OH⁸⁺ at a bond length of 0.6: bounding the mean inverse distance from the nucleus of charge 8 from both sides by a moment bootstrap

An electron moves around two fixed nuclei on the z axis: A, of charge 8, at z = −0.3, and B, of charge 1, at z = 0.3. Its distances are a from A and b from B. E is the ground-state energy. In atomic units, without the constant Coulomb energy between A and B,
  H = −∇²/2 + V, with V = −8/a − 1/b.
Take it as known from a trial state that E ≤ −33.671. The trial state's other means are not bounds, however. The task is to bound the mean inverse distance from the nucleus of charge 8 in the exact state, without a basis set.

The configurations are |a − b| ≤ 0.6 ≤ a + b. Let c = (a² + b² − 0.36)/(2ab), the cosine of the angle between the directions to A and B. The lowest state is unique and has no nodes, so it is a function of a and b. With Δ = ∇²,
  |∇a|² = 1, |∇b|² = 1, ∇a·∇b = c, Δa = 2/a, Δb = 2/b.
The quantity to bound is the mean of O = 1/a. In the trial state, which comes from a large variational calculation, this mean is about 7.998 (computed).

Let ψ be the lowest state, ⟨X⟩ the mean of X with weight |ψ|², and g = ∇ ln ψ. For any function f, ⟨f(H − E)⟩ = 0, which after integrating by parts reads
  ⟨f|g|²/2 + f(V − E) − Δf/4⟩ = 0.
For any vector field Y, integrating by parts gives
  ⟨Y·g + div Y/2⟩ = 0,
where div(h∇v) = ∇h·∇v + hΔv. Here Y and ∇f must stay bounded near the charges, have no jumps, and grow at most like a power, so that no boundary term is left. The bootstrap keeps a few of these identities, forgets that they come from a wave function, and allows any probability distribution of the configuration and of g that satisfies them. The bound is the most extreme mean of any allowed distribution. An identity that this distribution already satisfies can't improve it alone. One that it violates may not either, if other distributions tie with it. To prove a bound, add the identities with multipliers, so that f and Y become sums. Completing the square in g gives
  ⟨f(V − E) − Δf/4 + div Y/2 − |Y|²/(2f)⟩ ≤ 0, provided that f ≥ 0.
As f ≥ 0, this stays true with E raised to −33.671. Call the function in these brackets U. Then if O + U ≥ C everywhere, ⟨O⟩ ≥ C, and if O − U ≤ C everywhere, ⟨O⟩ ≤ C. “Proved” means that this was verified rigorously for all configurations by Bernstein subdivision. Proved bounds are rounded outwards. Limits are for ε → 0⁺, and a vanishing probability can still add to a mean that is large there. The distributions are rounded, so they meet even the kept identities only to within about 3% of their terms.

Each round scans a list of 27 simple identities for single additions, taking each f with its matching Y. It also looks for groups, by adding all the identities up to some degree and, if they gain, dropping the least useful in turn. It sets aside additions that gain too little, are numerically doubtful, or would bring more than 6 new identities or 14 in all. Of the rest it keeps the one with the largest estimate of ln(old gap/new gap)/(n + 1), even if another has a better bound. Here n is the number of identities added, and the gap is to the trial state's mean of O. Any other additions shown are picked afterwards, and only if their bounds are worse and don't nearly tie. The tests on the distributions also come afterwards, and play no part in the choice.

First the lower bound. Start with (1), (2) and (3):
  (1) f = 1: ⟨|g|²⟩/2 − 8⟨1/a⟩ − ⟨1/b⟩ − E = 0.
  (2) Y = ∇a: ⟨∇a·g⟩ + ⟨1/a⟩ = 0.
  (3) Y = ∇b: ⟨∇b·g⟩ + ⟨1/b⟩ = 0.
With f = 0.3 and Y = 1.4∇a + 0.3∇b, ⟨O⟩ ≥ 5.2 is proved.

Round 1. Some of the candidate identities:
  (4) f = b²: ⟨b²|g|²⟩/2 − 3/2 − 8⟨b²/a⟩ − ⟨b⟩ − E⟨b²⟩ = 0.
  (5) Y = b²∇a: ⟨b²∇a·g⟩ + ⟨b²/a⟩ + ⟨bc⟩ = 0.
  (6) Y = b²∇b: ⟨b²∇b·g⟩ + 2⟨b⟩ = 0.
  (7) f = a³: ⟨a³|g|²⟩/2 − 3⟨a⟩ − ⟨a³/b⟩ − 8⟨a²⟩ − E⟨a³⟩ = 0.
  (8) Y = a³∇a: ⟨a³∇a·g⟩ + 5⟨a²⟩/2 = 0.
  (9) Y = a³∇b: ⟨a³∇b·g⟩ + ⟨a³/b⟩ + 3⟨a²c⟩/2 = 0.
  (10) f = b: ⟨b|g|²⟩/2 − ⟨1/b⟩/2 − 1 − 8⟨b/a⟩ − E⟨b⟩ = 0.
  (11) Y = b∇a: ⟨b∇a·g⟩ + ⟨b/a⟩ + ⟨c⟩/2 = 0.
  (12) Y = b∇b: ⟨b∇b·g⟩ + 3/2 = 0.
  (13) f = a: ⟨a|g|²⟩/2 − ⟨1/a⟩/2 − 8 − ⟨a/b⟩ − E⟨a⟩ = 0.
  (14) Y = a∇a: ⟨a∇a·g⟩ + 3/2 = 0.
  (15) Y = a∇b: ⟨a∇b·g⟩ + ⟨a/b⟩ + ⟨c⟩/2 = 0.
Adding identities to those kept so far would give (computed):
  (4), (5) and (6): ⟨O⟩ ≥ 6.29
  (7), (8) and (9): ⟨O⟩ ≥ 7.22
  (10), (11) and (12): ⟨O⟩ ≥ 6.98
  (13), (14) and (15): ⟨O⟩ ≥ 6.83
Keep (7), (8) and (9). Leaving one of them out would give, for example (computed):
  (7) and (8) alone: no gain (meaning under about 1% of what is left to gain)
  (7) and (9) alone: ⟨O⟩ ≥ 7.17
With f = 1.186 + 0.26a³ and Y = (8.5 − 4a³)∇a + (0.1 + 6a³)∇b, ⟨O⟩ ≥ 7.2 is proved.

Round 2. Adding identities to those kept so far would give (computed):
  (12): ⟨O⟩ ≥ 7.37
  (13) and (14): ⟨O⟩ ≥ 7.83
  (15): ⟨O⟩ ≥ 7.36
Keep (13) and (14). Leaving one of them out would give, for example (computed):
  (14) alone: ⟨O⟩ ≥ 7.25
  (13) alone: ⟨O⟩ ≥ 7.25
With f = 0.0026 + 1.95a + 0.07a³ and Y = (−0.004 + 15.6a − 5a³)∇a + (0.0243 + 5.4a³)∇b, ⟨O⟩ ≥ 7.822 is proved.

Round 3. Adding identities to those kept so far would give (computed):
  (10), (11) and (12): ⟨O⟩ ≥ 7.857
  (12): ⟨O⟩ ≥ 7.851
  (10) and (15): ⟨O⟩ ≥ 7.914
Keep (10) and (15). Leaving one of them out would give, for example (computed):
  (10) alone: ⟨O⟩ ≥ 7.830
  (15) alone: ⟨O⟩ ≥ 7.849
With f = −0.0206 + 1.95a + 0.056b + 0.02a³ and Y = (0.08 + 15.6a − 4a³)∇a + (−0.025 + 0.6a + 4a³)∇b, ⟨O⟩ ≥ 7.911 is proved.
The allowed distribution with the smallest ⟨O⟩ is about this one (computed), which no wave function has:
  probability 0.92498 at a = 0.2, b = 0.623 (on the side of A), with g = −7.83∇a − 0.31∇b
  probability 0.07 at a = 0.0215, b = 0.5785 (between A and B, on the side of A), with g = −7.73∇a + 0.22∇b
  probability 0.005 at a = 0.645, b = 0.045 (on the axis, on the side of B), with g = −7.28∇a − 1.2∇b
  probability 0.00002 at a = 6.3, b = 6.3 (in the midplane), with g = 51.2∇a − 57∇b

Round 4. Some of the candidate identities, tested on this distribution with E = −33.671:
  (16) Y = a²∇a: ⟨a²∇a·g⟩ + 2⟨a⟩ = 0.
    Here the left side is −0.315 + 0.380 ≈ 0.065.
  (12) as above.
    Here the left side is −1.09 + 1.50 ≈ 0.41.
  (17) f = a²b: ⟨a²b|g|²⟩/2 − ⟨a²/b⟩/2 − 3⟨b⟩/2 − ⟨a²⟩ − 8⟨ab⟩ − ⟨ac⟩ − E⟨a²b⟩ = 0.
    Here the left side is 0.877 − 0.053 − 0.926 − 0.040 − 0.936 − 0.052 + 0.948 ≈ −0.182.
  (18) Y = a²b∇b: ⟨a²b∇b·g⟩ + 3⟨a²⟩/2 + ⟨abc⟩ = 0.
    Here the left side is −0.0873 + 0.0599 + 0.0316 ≈ 0.0042.
  (19) Y = a²b∇a: ⟨a²b∇a·g⟩ + 2⟨ab⟩ + ⟨a²c⟩/2 = 0.
    Here the left side is −0.211 + 0.234 + 0.006 ≈ 0.029.
  (5) as above.
    Here the left side is −3.03 + 2.88 + 0.12 ≈ −0.03.
  (4) as above.
    Here the left side is 12.0 − 1.5 − 23.1 − 0.6 + 12.9 ≈ −0.3.
  (6) as above.
    Here the left side is −0.70 + 1.23 ≈ 0.53.
Adding identities to those kept so far would give (computed):
  (16): ⟨O⟩ ≥ 7.927
  (12): ⟨O⟩ ≥ 7.920
  (17), (18) and (19): ⟨O⟩ ≥ 7.951
  (5): ⟨O⟩ ≥ 7.916
  (4), (5) and (6): ⟨O⟩ ≥ 7.921
Keep (17), (18) and (19). Leaving one of them out would give, for example (computed):
  (17) and (18) alone: ⟨O⟩ ≥ 7.928
With f = −0.01142 + 1.909a + 0.02b − 0.634a³ + 0.69a²b and Y = (−0.03 + 15.5a − 10a³ + 6a²b)∇a + (−0.0161 + 0.38a + 4.3a³ + 0.02a²b)∇b, ⟨O⟩ ≥ 7.949 is proved.

Now the upper bound. Start with (1), (2) and (3).
With f = 0.3 and Y = 3.4∇a + 0.3∇b, ⟨O⟩ ≤ 12.8 is proved.
The allowed distribution with the largest ⟨O⟩ is about this one (computed), which no wave function has:
  probability 1 at a = 0.2, b = 0.8 (on the axis, on the side of A), with g = −11.3∇a − ∇b
  probability 11ε at a = 0.6 + ε, b = ε (at B), with g = −11.3∇a − ∇b
  probability 7.7ε at a = ε, b = 0.6 + ε (at A), with g = −11.3∇a − ∇b

Round 1. Some of the candidate identities, tested on this distribution with E = −33.671:
  (13) as above.
    Here the left side is 15.1 − 6.4 − 8.0 − 6.9 + 6.7 ≈ 0.5.
  (14) as above.
    Here the left side is −2.46 + 1.50 ≈ −0.96.
  (15) as above.
    Here the left side is −2.46 + 6.85 + 0.50 ≈ 4.89.
  (10) as above.
    Here the left side is 60.5 − 6.1 − 1.0 − 69.0 + 26.9 ≈ 11.3.
  (11) as above.
    Here the left side is −9.84 + 8.62 + 0.50 ≈ −0.72.
  (20) f = a²: ⟨a²|g|²⟩/2 − 3/2 − ⟨a²/b⟩ − 8⟨a⟩ − E⟨a²⟩ = 0.
    Here the left side is 3.03 − 1.50 − 4.01 − 1.60 + 1.35 ≈ −2.73.
  (16) as above.
    Here the left side is −0.492 + 0.400 ≈ −0.092.
  (21) Y = a²∇b: ⟨a²∇b·g⟩ + ⟨a²/b⟩ + ⟨ac⟩ = 0.
    Here the left side is −0.49 + 4.01 + 0.20 ≈ 3.72.
Adding identities to those kept so far would give (computed):
  (13), (14) and (15): ⟨O⟩ ≤ 9.5
  (10), (11), (13) and (14): ⟨O⟩ ≤ 8.4
  (16), (20) and (21): ⟨O⟩ ≤ 8.7
Keep (10), (11), (13) and (14). Leaving one of them out would give, for example (computed):
  (10), (11) and (14) alone: ⟨O⟩ ≤ 9.3
  (10), (11) and (13) alone: ⟨O⟩ ≤ 9.4
With f = 0.65 − 1.017a + 1.017b and Y = (5.45 − 8.6a + 8.6b)∇a + 0.56∇b, ⟨O⟩ ≤ 8.45 is proved.
The allowed distribution with the largest ⟨O⟩ is about this one (computed), which no wave function has:
  probability 0.637 at a = 0.119, b = 0.719 (on the axis, on the side of A), with g = −8.42∇a − 0.44∇b
  probability 0.3 at a = 0.099, b = 0.583 (on the side of A), with g = −8.42∇a − 0.49∇b
  probability 0.044 at a = 0.59, b = 0.01 (between A and B, on the side of B), with g = −7.68∇a − 9.31∇b
  probability 0.019 at a = 0.7, b = 0.1 (on the axis, on the side of B), with g = −7.29∇a − 14.1∇b
  probability 0.033ε at a = 1/ε, b = 1/ε + 0.6 (far away, on the axis, on the side of A), with g = −8.42∇a − 0.44∇b

Round 2. Some of the candidate identities, tested on this distribution with E = −33.671:
  (4) as above.
    Here the left side tends to +∞.
  (5) as above.
    Here the left side tends to −∞.
  (6) as above.
    Here the left side tends to −∞.
  (20) as above.
    Here the left side tends to +∞.
  (21) as above.
    Here the left side tends to −∞.
  (15) as above.
    Here the left side is −1.28 + 2.89 + 0.29 ≈ 1.90.
  (16) as above.
    Here the left side tends to −∞.
  (12) as above.
    Here the left side is −4.35 + 1.50 ≈ −2.85.
Adding identities to those kept so far would give (computed):
  (4), (5) and (6): ⟨O⟩ ≤ 8.33
  (15): ⟨O⟩ ≤ 8.35
  (16), (20) and (21): ⟨O⟩ ≤ 8.11
  (12): ⟨O⟩ ≤ 8.34
Keep (16), (20) and (21). Leaving one of them out would give, for example (computed):
  (20) and (21) alone: ⟨O⟩ ≤ 8.21
  (16) and (20) alone: ⟨O⟩ ≤ 8.14
With f = 1.0847 − 2.415a + 0.197b + 1.35a² and Y = (8.397 − 18a + 1.7b + 10a²)∇a + (0.1484 + 0.2a²)∇b, ⟨O⟩ ≤ 8.116 is proved.
The allowed distribution with the largest ⟨O⟩ is about this one (computed), which no wave function has:
  probability 0.396 at a = 0.178, b = 0.422 (between A and B, on the side of A), with g = −7.98∇a − 0.2∇b
  probability 0.34 at a = 0.27, b = 0.87 (on the axis, on the side of A), with g = −8.18∇a − 0.23∇b
  probability 0.26 at a = 0.057, b = 0.657 (on the axis, on the side of A), with g = −7.88∇a − 0.14∇b
  probability 0.004 at a = 0.8, b = 0.2 (on the axis, on the side of B), with g = −13.1∇a − 4.93∇b
  probability 0.14ε at a = 0.6 + ε, b = ε (at B), with g = −9.84∇a − 1.8∇b

Round 3. Some of the candidate identities, tested on this distribution with E = −33.671:
  (4) as above.
    Here the left side is 14.9 − 1.5 − 26.5 − 0.6 + 14.8 ≈ 1.1.
  (5) as above.
    Here the left side is −3.62 + 3.32 + 0.30 ≈ 0.00.
  (6) as above.
    Here the left side is −2.52 + 1.27 ≈ −1.25.
  (15) as above.
    Here the left side is −0.400 + 0.395 + 0.104 ≈ 0.099.
  (22) Y = ab∇b: ⟨ab∇b·g⟩ + 3⟨a⟩/2 + ⟨bc⟩/2 = 0.
    Here the left side is −0.530 + 0.270 + 0.150 ≈ −0.110.
Adding identities to those kept so far would give (computed):
  (4), (5) and (6): ⟨O⟩ ≤ 8.067
  (15): ⟨O⟩ ≤ 8.084
  (22): ⟨O⟩ ≤ 8.065
Keep (22). With f = 1.1516 − 2.417a + 0.128b + 1.41a² and Y = (8.659 − 18a + 1.6b + 11a²)∇a + (0.165 + 0.3a² − 0.7ab)∇b, ⟨O⟩ ≤ 8.068 is proved.

Round 4. Some of the candidate identities:
  (23) f = ab: ⟨ab|g|²⟩/2 − ⟨a/b⟩/2 − ⟨b/a⟩/2 − ⟨a⟩ − 8⟨b⟩ − ⟨c⟩/2 − E⟨ab⟩ = 0.
  (24) Y = ab∇a: ⟨ab∇a·g⟩ + 3⟨b⟩/2 + ⟨ac⟩/2 = 0.
Adding identities to those kept so far would give (computed):
  (7), (8) and (9): ⟨O⟩ ≤ 8.038
  (15): ⟨O⟩ ≤ 8.057
  (23) and (24): ⟨O⟩ ≤ 8.058
  (4), (5) and (6): ⟨O⟩ ≤ 8.060
  (5): ⟨O⟩ ≤ 8.063
Keep (7), (8) and (9). Leaving one of them out would give, for example (computed):
  (7) and (9) alone: ⟨O⟩ ≤ 8.042
  (7) and (8) alone: ⟨O⟩ ≤ 8.045
With f = 1.2382 − 1.973a + 0.141b − 0.48a² + 1.3a³ and Y = (9.4 − 16.5a + 2b − a² + 9a³)∇a + (0.203 − 0.5a² − 0.9ab + a³)∇b, ⟨O⟩ ≤ 8.04 is proved.

Together, 7.949 ≤ ⟨O⟩ ≤ 8.04.